Ground-state bootstrap of a loop of four Josephson junctions

Superconducting islands 1, 2 and 3 and the ground, 0, are joined by the junctions 1–0, 1–2 (two pairs at a time), 2–3 (area 0.5, two pairs at a time) and 3–0. A junction of the default area, 1, has capacitance C and Josephson energy 2, in units of e²/2C. A further capacitance 2C joins each of 1–2 and 2–3. H = 4nᵀc⁻¹n + V, where c is the capacitance matrix in units of C, nⱼ = −i ∂/∂φⱼ counts Cooper pairs, with no cut-off, and
  V = −2 cos φ₁ − 2 cos φ₃ − 2 cos(2φ₁ − 2φ₂) − cos(2φ₂ − 2φ₃).
Bound the ground energy E₀ on both sides.

Bounds are rounded outwards (lower ones down, upper ones up). Gaps and growth factors come from the printed numbers.

Here c = [4, −3, 0; −3, 5.5, −2.5; 0, −2.5, 3.5], so the charging energy is (104n₁² + 168n₁n₂ + 120n₁n₃ + 112n₂² + 160n₂n₃ + 104n₃²)/41. The ground state is invariant under φ₂ → φ₂ + π and (φ₁, φ₂, φ₃) → (−φ₁, −φ₂, −φ₃). For an angle θ, write i[H, θ] = 2κm with [θ, m] = i, and V′ = i[m, V]. The stationarity of m sin tθ is the recursion 2κt⟨m cos tθ m⟩ = ⟨V′ sin tθ⟩ − ½κt³⟨cos tθ⟩. For instance, at t = 1:
  θ = 2φ₁ − 2φ₂: κ = 192/41, m = (5n₁ − 7n₂ − 5n₃)/24, V′ = (5 sin φ₁ − 5 sin φ₃ + 24 sin(2φ₁ − 2φ₂) − 2 sin(2φ₂ − 2φ₃))/12
    ⟨m cos θ m⟩ = (984 + 205⟨cos(φ₁ − 2φ₂)⟩ + 82⟨cos(2φ₁ − 2φ₃)⟩ − 2304⟨cos(2φ₁ − 2φ₂)⟩ − 205⟨cos(3φ₁ − 2φ₂)⟩ + 205⟨cos(2φ₁ − 2φ₂ + φ₃)⟩ − 205⟨cos(2φ₁ − 2φ₂ − φ₃)⟩ − 984⟨cos(4φ₁ − 4φ₂)⟩ − 82⟨cos(2φ₁ − 4φ₂ + 2φ₃)⟩)/9216
  θ = φ₁: κ = 104/41, m = (26n₁ + 21n₂ + 15n₃)/26, V′ = (26 sin φ₁ + 15 sin φ₃ + 10 sin(2φ₁ − 2φ₂) + 6 sin(2φ₂ − 2φ₃))/13
    ⟨m cos θ m⟩ = (1066 − 1352⟨cos φ₁⟩ − 1066⟨cos 2φ₁⟩ − 615⟨cos(φ₁ + φ₃)⟩ + 615⟨cos(φ₁ − φ₃)⟩ + 410⟨cos(φ₁ − 2φ₂)⟩ − 410⟨cos(3φ₁ − 2φ₂)⟩ − 246⟨cos(φ₁ + 2φ₂ − 2φ₃)⟩ + 246⟨cos(φ₁ − 2φ₂ + 2φ₃)⟩)/5408

For a real periodic F, H is the local energy ε = (H exp F)/exp F plus a positive form in the operators ∂ⱼ − ∂ⱼF. Take
  F = 0.4 cos φ₁ + 0.4 cos φ₃ + 0.3 cos(2φ₁ − 2φ₂) + 0.2 cos(2φ₂ − 2φ₃)
  ∂₁F = −0.4 sin φ₁ − 0.6 sin(2φ₁ − 2φ₂)
  ∂₂F = 0.6 sin(2φ₁ − 2φ₂) − 0.4 sin(2φ₂ − 2φ₃)
  ∂₃F = −0.4 sin φ₃ + 0.4 sin(2φ₂ − 2φ₃)
  ε = (−744 − 1010 cos φ₁ − 1010 cos φ₃ + 208 cos 2φ₁ + 240 cos(φ₁ + φ₃) − 240 cos(φ₁ − φ₃) + 208 cos 2φ₃ − 120 cos(φ₁ − 2φ₂) − 96 cos(2φ₂ − φ₃) − 48 cos(2φ₁ − 2φ₃) − 610 cos(2φ₁ − 2φ₂) + 95 cos(2φ₂ − 2φ₃) + 120 cos(3φ₁ − 2φ₂) − 120 cos(2φ₁ − 2φ₂ + φ₃) + 120 cos(2φ₁ − 2φ₂ − φ₃) + 96 cos(φ₁ + 2φ₂ − 2φ₃) − 96 cos(φ₁ − 2φ₂ + 2φ₃) + 96 cos(2φ₂ − 3φ₃) + 216 cos(4φ₁ − 4φ₂) + 48 cos(2φ₁ − 4φ₂ + 2φ₃) + 112 cos(4φ₂ − 4φ₃))/1025
A sum of squares proves ε ≥ −2.94, so E₀ ≥ −2.94.

At level L, an operator O combines products of up to L of V's exponentials, and of up to L − 1 with one nⱼ. Every state has ⟨O†O⟩ ≥ 0, and the ground state is stationary and has ⟨O†[H, O]⟩ ≥ 0 too. The least and greatest ⟨H⟩ that they allow bound E₀, by exactly checked semidefinite duals. The gap is from the lower bound to the best trial energy, relative to the energy gained from V, −E₀ ≈ 1.94.

L | operators | lower, from ⟨O†O⟩ alone | lower | upper | gap | seconds
1 | 12 | −2.83 | −2.43 | none | 0.25 | 0.1
2 | 68 | −2.021 | −1.974 | 1.23 | 0.017 | 10

Trial states give E₀ ≤ −1.30 (a product state) and E₀ ≤ −1.941 (all |nⱼ| ≤ 9). With constraints left out at level 2:

restriction | lower | distance from the best trial energy grows by
only multiples of one term's angle | −2.034 | ×2.8
⟨O†[H, O]⟩ ≥ 0 only at level 1, stationarity kept | −2.010 | ×2.1
no new operator uses φ₁ | −2.10 | ×4.8

The constraints bound other means too. The last two columns are uncertified.

mean of | certified at level 2, with ⟨H⟩ ≤ the trial energy | an optimum of ⟨O†O⟩ ≥ 0 at level 1 | product state
cos φ₁ | [0.574, 0.664] | 0.66 | 0.56
cos(2φ₁ − 2φ₂) | [0.36, 0.49] | 0.52 | 0.0057
cos(2φ₂ − 2φ₃) | [0.21, 0.33] | 0.43 | 0.0056
cos φ₃ | [0.574, 0.664] | 0.66 | 0.55

The harmonic approximation min V + ½Σω, with min V ≈ −7 and ω ≈ 3.65, 4, 4.54, gives −0.905, which is provably too high.